The hyperfine ground state of a donor with 43 nuclei

A spin 1/2, S₁, has H = Σ A S₁·I (model values, MHz) with 1 × ⁷⁵As (I = 3/2, A = 60), 2 × ²⁹Si (I = 1/2, A = 40), 2 × ²⁹Si (I = 1/2, A = 30), 4 × ²⁹Si (I = 1/2, A = 12), 4 × ²⁹Si (I = 1/2, A = 5), 6 × ²⁹Si (I = 1/2, A = 3) and 24 × ²⁹Si (I = 1/2, A = 2). Bound the lowest energy E₀.

Bounds are rounded outwards (lower ones down, upper ones up), term by term in the sums for δ. Errors come from the printed bounds.

E₀ is at least the sum of the minima of H's parts, and for spins a ≤ b a dot product lies between −a(b+1) and ab. Nucleus by nucleus, E₀ ≥ −60×(1/2)×(3/2 + 1) − 2×40×(1/2)×(1/2 + 1) − 2×30×(1/2)×(1/2 + 1) − 4×12×(1/2)×(1/2 + 1) − 4×5×(1/2)×(1/2 + 1) − 6×3×(1/2)×(1/2 + 1) − 24×2×(1/2)×(1/2 + 1) = −280.5.

Call the groups' total spins S₂ to S₈. A star of bonds has no sign problem, so by Perron–Frobenius the ground state has each at its largest size, K = 3/2 for S₂, 2×1/2 = 1 for S₃, 2×1/2 = 1 for S₄, 4×1/2 = 2 for S₅, 4×1/2 = 2 for S₆, 6×1/2 = 3 for S₇ and 24×1/2 = 12 for S₈. Lieb–Mattis gives its total spin, S = |3/2 + 1 + 1 + 2 + 2 + 3 + 12 − 1/2| = 22. The collinear state gives E₀ ≤ −(1/2)×(60×3/2 + 40×1 + 30×1 + 12×2 + 5×2 + 3×3 + 2×12) = −113.5, and group by group E₀ ≥ −60×(1/2)×(3/2 + 1) − 40×(1/2)×(1 + 1) − 30×(1/2)×(1 + 1) − 12×(1/2)×(2 + 1) − 5×(1/2)×(2 + 1) − 3×(1/2)×(3 + 1) − 2×(1/2)×(12 + 1) = −189.5.

Slice the couplings into nested layers, each with one coupling to a sum of spins S(…):
  20 S₁·S₂ ≥ −20×(1/2)×(3/2 + 1) = −25
  10 S₁·S(2,3) ≥ −10×(1/2)×(5/2 + 1) = −17.5
  18 S₁·S(2,3,4) ≥ −18×(1/2)×(7/2 + 1) = −40.5
  7 S₁·S(2,3,4,5) ≥ −7×(1/2)×(11/2 + 1) = −22.75
  2 S₁·S(2…6) ≥ −2×(1/2)×(15/2 + 1) = −8.5
  S₁·S(2…7) ≥ −1×(1/2)×(21/2 + 1) = −5.75
  2 S₁·S(2…8) ≥ −2×(1/2)×(45/2 + 1) = −23.5
So E₀ ≥ −143.5.

For spin 1/2 and A > 0 the ground state has every group up and the central spin down, mixed with single flip-flops. Its energy is −ΣAK/2 − δ, where the secular equation reads δ = Σ A²K/(2ΣAK + 2δ − A). Here 2ΣAK = 454 and A²K = 60²×3/2 = 5400, 40²×1 = 1600, 30²×1 = 900, 12²×2 = 288, 5²×2 = 50, 3²×3 = 27, 2²×12 = 48. The right side falls with δ, so upper and lower bounds alternate, starting from half the largest A:
  δ ≤ 30 gives δ ≥ 5400/454 + 1600/474 + 900/484 + 288/502 + 50/509 + 27/511 + 48/512 ≥ 11.89 + 3.37 + 1.85 + 0.57 + 0.09 + 0.05 + 0.09 = 17.91
  δ ≥ 17.91 gives δ ≤ 5400/429.82 + 1600/449.82 + 900/459.82 + 288/477.82 + 50/484.82 + 27/486.82 + 48/487.82 ≤ 12.57 + 3.56 + 1.96 + 0.61 + 0.11 + 0.06 + 0.1 = 18.97
  δ ≤ 18.97 gives δ ≥ 5400/431.94 + 1600/451.94 + 900/461.94 + 288/479.94 + 50/486.94 + 27/488.94 + 48/489.94 ≥ 12.501 + 3.54 + 1.948 + 0.6 + 0.102 + 0.055 + 0.097 = 18.843
  δ ≥ 18.843 gives δ ≤ 5400/431.686 + 1600/451.686 + 900/461.686 + 288/479.686 + 50/486.686 + 27/488.686 + 48/489.686 ≤ 12.51 + 3.543 + 1.95 + 0.601 + 0.103 + 0.056 + 0.099 = 18.862
So E₀ ≥ −(454/4 + 18.862) = −132.362, and E₀ ≤ −132.343.

From above, couple spins of sizes a and b to c (a ⊗ b → c), step by step. In a coupled state Sᵢ acts as gᵢS(X) (projection theorem), with g = 1 at first. Joining X to Y adds the energy G times the product S(X)·S(Y), where G = Σ A gᵢgⱼ over the bonds between them:
  Align S(2,3,4) to 7/2: g = 2/7 for spin 1 and 3/7 for spin 3/2.
  Align S(5,6,7,8) to 19: g = 2/19 for spin 2, 3/19 for spin 3 and 12/19 for spin 12.
  S₁ with S(2,3,4), 1/2 ⊗ 7/2 → 3: product (12 − 0.75 − 15.75)/2 = −2.25, G = 60×(3/7) + 40×(2/7) + 30×(2/7) = 320/7, energy −720/7; g scales by (0.75 − 2.25)/12 = −1/8 and 9/8.
  S(1,2,3,4) with S(5,6,7,8), 3 ⊗ 19 → 22: product (506 − 12 − 380)/2 = 57, G = 12×(−1/8)×(2/19) + 5×(−1/8)×(2/19) + 3×(−1/8)×(3/19) + 2×(−1/8)×(12/19) = −67/152, energy −25.125.
So E₀ ≤ −720/7 − 25.125 = −7167/56, with S = 22.

Diagonalizing 8 states certifies −132.3561 ≤ E₀ ≤ −132.3560 MHz. Measured from the upper end, and relative to the 18.856 that it gains below the collinear state, the errors are 786% for nuclei, 303% for groups, 59% for layers, 0.032% for δ's lower bound on E₀ and 23% for the coupled state. At total Sᶻ = 22, ⟨Sᶻ⟩ ≈ −0.421 for S₁, 1.447 for S₂, 0.986 for S₃, 0.992 for S₄, 1.998 for S₅, 2.000 for S₆, 3.000 for S₇ and 12.000 for S₈, which add up to it apart from rounding.